Weighted cluster bounds for the depleted Kondo model on a chain with triangles, pentagons and four sites per cell at n = 3/4

Spin-½ electrons move on an infinite one-dimensional lattice with sites A, B, C and D in each cell. Each site i of kind C or D also has a localized spin ½, labelled i′. Each cell's bonds, with the far end's cell offset in brackets, are of four types:
  α: A–B
  β: A–D, B–D
  γ: A–B(1)
  δ: A–C(1), C–B(1)
Coordination numbers are 4 for A and B, and 2 for C and D.

  H = −Σ_bonds t T_ij + Σ_sites J_K S_i·S_i′,

with T_ij = Σ_σ (c†_iσ c_jσ + h.c.), n_i = n_i↑ + n_i↓ and S_i the spin at i. Here t = 1; J_K = 0 on A and B; J_K = 2 on C and D. There are n = 3/4 electrons per site, or 3 per cell, and e is the ground-state energy per site. How well do clusters of 2 to 6 sites, and stars, bound e from below?

Bounds are rounded outwards (lower ones down, upper ones up), and levels are rounded down unless marked “about”. Unless stated otherwise, gaps and percentages come from the printed numbers.

Single bonds. Sharing each site's terms equally among its bonds writes H − μ Σ n_i, with μ = −2, as a sum of two-site operators h.
  α, 1 per cell (1 = A, 2 = B): h = −T_12 + 0.5(n_1 + n_2). With N = 0 to 4 electrons the lowest levels are 0, −0.5, −1, 0.5 and 2.
  β, 2 per cell (1 = A, 2 = D): h = −T_12 + S_2·S_2′ + 0.5 n_1 + n_2. The levels are 0, 0.375 − 0.125√65 ≥ −0.6328, −0.6171, 1.875 − 0.125√89 ≥ 0.6957 and 3.
  γ, 1 per cell (1 = A, 2 = B): the same h as α.
  δ, 2 per cell (1 = A, 2 = C): the same h as β.
A cell has ⟨Σ n_i⟩ = 3, so e ≥ [−1 + 2 × (−0.6328) − 1 + 2 × (−0.6328) − 2 × 3]/4 = −2.6328.

Stars. Give each site its own terms, with μ = −0.6, and half of each of its bonds. Its neighbours then enter through a single orbital 2, with hopping ½√(Σt²).
  A and B: Σt² = 4 × 1², so h = −T_12 + 0.6 n_1, with lowest levels 0, 0.3 − 0.1√109 ≥ −0.7441, 0.6 − 0.2√109 ≥ −1.4881, 0.9 − 0.1√109 ≥ −0.1441 and 1.2 for N = 0 to 4.
  C: Σt² = 2 × 1², so h = −√0.5 T_12 + 2 S_1·S_1′ + 0.6 n_1, with lowest levels 0, −0.45 − 0.05√281 ≥ −1.2882, −1.3392, 0.15 − 0.05√641 ≥ −1.1159 and 1.2 for N = 0 to 4.
  D: Σt² = 2 × 1², so h = −√0.5 T_12 + 2 S_1·S_1′ + 0.6 n_1, with lowest levels 0, −0.45 − 0.05√281 ≥ −1.2882, −1.3392, 0.15 − 0.05√641 ≥ −1.1159 and 1.2 for N = 0 to 4.
So e ≥ [2 × (−1.4881) − 1.3392 − 1.3392 − 0.6 × 3]/4 ≥ −1.8637.

Upper bounds come from trial states. Uncorrelated sites, filled at random so as to minimize just the on-site terms, have energy −0.75. A Fermi sea among frozen local spins in a tripled cell (a net spin of 0.05 per site, densities that differ by up to 0.09 on equivalent sites) gives e ≤ −1.4675. Matrix-product states of bond dimension 16, 40 and 100 give e ≤ −1.6167, −1.6575 and −1.6692. A gap is the distance from a lower bound to −1.6692, relative to the energy −0.75 + 1.6692 = 0.9192 gained over the uncorrelated sites.

Anderson's clusters. Averaging a ground state over the lattice's symmetries keeps its energy and gives equivalent terms equal means. The equivalent sites are A ~ B. So if a cluster operator h has the same total coefficient, for each type of term, as one cell of H − μ Σ n_i, then 4e − 3μ = ⟨h⟩, which is at least the lowest level λ of h over all sectors of particle number and Sᶻ. Each bound has its own best μ, and a cluster's means refer to a mixture of the lowest states of h with the right density. Several clusters (I, II, …) may share h, and then their λ add. In equal sharing, each of them counts once for every symmetric copy that it has per cell. The table gives the lower bound on e when each total is shared equally, and when the shares are optimized. Sites are named by position, so B1 is site B of cell 1.
row | sites | shape | bonds | largest sector | equal weights | optimized | gap | seconds
(a) | A0 B0 D0; A0 C0 B1 | triangle; path | 1α 2β; 1γ 1δ | 18 | −2.2339 | −2.1941 | 57% | 0.1
(b) | A0 B0 D0 B1; A0 B0 D0 C1 | triangle, one dangling site; triangle, one dangling site | 1α 2β 1γ; 1α 2β 1δ | 104 | −2.1677 | −2.0200 | 38% | 0.2
(c) | A0 B0 C0 D0 B1 | triangle, two dangling sites | 1α 2β 1γ 1δ | 325 | −2.0966 | −2.0527 | 42% | 0.3
(d) | A0 B0 D0 B1 C1 | triangle, two dangling sites | 1α 2β 1γ 1δ | 325 | −1.9411 | −1.8431 | 19% | 0.3
(e) | A0 A1 B1 C1 D1 B2 | triangle, 5-ring | 1α 2β 2γ 2δ | 1250 | −1.8583 | −1.8568 | 20% | 0.5
(f) | A0 B0 D0 B1 C1 B2 | triangle, three dangling sites | 1α 2β 1γ 2δ | 1250 | −1.9041 | −1.7882 | 13% | 1
Optimized, (d) with 5 sites beats every equal-weight row. At equal size, optimized (f) beats (e) despite having fewer bonds.

Number the sites as listed, from 1. Row (a) has bonds α 12, β 13 23 in I and γ 13, δ 23 in II. Its optimized weights, at μ = −0.37, round to
  h on I = −T_12 − 2(T_13 + T_23)/2 + 2 S_3·S_3′ − 0.93(n_1 + n_2)/2 + 0.37 n_3.
  h on II = −T_13 − 2 T_23 + 2 S_2·S_2′ + 0.35 n_1 + 1.32 n_3 + 0.37 n_2.
With 0, 1, 2, … electrons the lowest levels are about 0.00, −2.72, −4.577, −4.579, −4.04, −3.51, −1.12 on I; 0.00, −2.34, −3.087, −3.091, −2.29, 0.33, 4.08 on II. The proved minima give e ≥ [−4.5790 − 3.0912 − 0.37 × 3]/4 ≥ −2.1951. A separate certificate, not shown, has less rounded coefficients, and its own minima over all particle numbers give −2.1941.

Row (b) has bonds α 12, β 13 23, γ 14 in I and α 12, β 13 23, δ 14 in II. Its optimized weights, at μ = −1.09, round to
  h on I = −0.48 T_12 − 0.84 T_13 − 0.26 T_23 − T_14 + 1.22 S_3·S_3′ + 0.74 n_1 − 0.15 n_2 + 0.44 n_4 + 0.61 n_3.
  h on II = −0.52 T_12 − 0.81 T_13 − 0.09 T_23 − 2 T_14 + 2 S_4·S_4′ + 0.78 S_3·S_3′ + 1.08 n_1 + 0.07 n_2 + 1.09 n_4 + 0.48 n_3.
The levels are about 0.00, −1.20, −1.963, −1.964, −1.963, −1.959, −0.75, 1.02, 3.28 on I; 0.00, −1.95, −2.79, −2.849, −2.79, −2.34, −1.23, 1.38, 5.44 on II. The proved minima give e ≥ [−1.9636 − 2.8487 − 1.09 × 3]/4 ≥ −2.0206. A separate certificate with less rounded coefficients gives −2.0200.

Row (d) has bonds α 12, β 13 23, γ 14, δ 15. Its optimized weights, at μ = −1.01, round to
  h = −T_12 − 1.59 T_13 − 0.41 T_23 − T_14 − 2 T_15 + 2 S_5·S_5′ + 2 S_3·S_3′ + 1.84 n_1 − 0.02 n_2 + 0.2 n_4 + 1.01 n_5 + 1.01 n_3.
The levels are about 0.00, −2.36, −4.01, −4.346, −4.341, −4.22, −4.08, −2.88, −0.69, 3.31, 8.08. The proved minimum gives e ≥ [−4.3461 − 1.01 × 3]/4 ≥ −1.8441. A separate certificate with less rounded coefficients gives −1.8431.

Row (f) has bonds α 12, β 13 23, γ 14, δ 15 56. In its certificate, at μ = −0.87, h is the sum over rows of the coefficient times the average of the operators.
operators | equal share | mean at equal shares (uncertified) | optimized coefficient, rounded
T_ij on β bonds, total −2:
  T_13 | 1/2 | 0.70 | −1.48
  T_23 | 1/2 | 1.05 | −0.52
T_ij on δ bonds, total −2:
  T_15 | 1/2 | 0.65 | −1.51
  T_56 | 1/2 | 1.12 | −0.49
n_i on A and B, total 1.74:
  n_1 | 1/4 | 0.93 | 1.51
  n_2 | 1/4 | 0.50 | −0.08
  n_4 | 1/4 | 0.69 | 0.3
  n_6 | 1/4 | 0.53 | 0.01
The terms that leave no choice add −T_12 − T_14 + 2 S_5·S_5′ + 2 S_3·S_3′ + 0.87 n_5 + 0.87 n_3.
The levels are about 0.00, −2.28, −3.92, −4.538, −4.545, −4.544, −4.44, −4.27, −4.09, −2.69, −0.62, 2.84, 6.96. The proved minimum gives e ≥ [−4.5454 − 0.87 × 3]/4 ≥ −1.7889. A separate certificate with less rounded coefficients gives −1.7882. Equal weights let ⟨T_56⟩ exceed ⟨T_15⟩ by 0.47, and the optimum brings both to about 0.80.

Reweighting (f) gains 0.1159, or 49% of its gap at equal weights. By the unrounded bounds of separate runs, reweighting only T_ij gives 29% of that gain and only n_i gives 26%.

The gap 0.1190 of (f) splits among the terms of H by the difference of their uncertified means:
term | coefficient per site | mean in the bound | in the best trial state | part of the gap
T_ij on α bonds | −0.25 | 1.15338 | 1.03144 | 0.030
T_ij on β bonds | −0.5 | 0.81353 | 1.02973 | −0.108
T_ij on γ bonds | −0.25 | 0.90309 | 0.58119 | 0.080
T_ij on δ bonds | −0.5 | 0.80360 | 0.64635 | 0.079
S_i·S_i′ on C | 0.5 | −0.46844 | −0.57308 | −0.052
S_i·S_i′ on D | 0.5 | −0.46252 | −0.28297 | 0.090

Result: −1.7882 ≤ e ≤ −1.6692, a gap of 13%. The lower bound comes from the separate certificate for row (f). The best mean-field energy found, −1.4675, is too high by 0.2017 to 0.3207.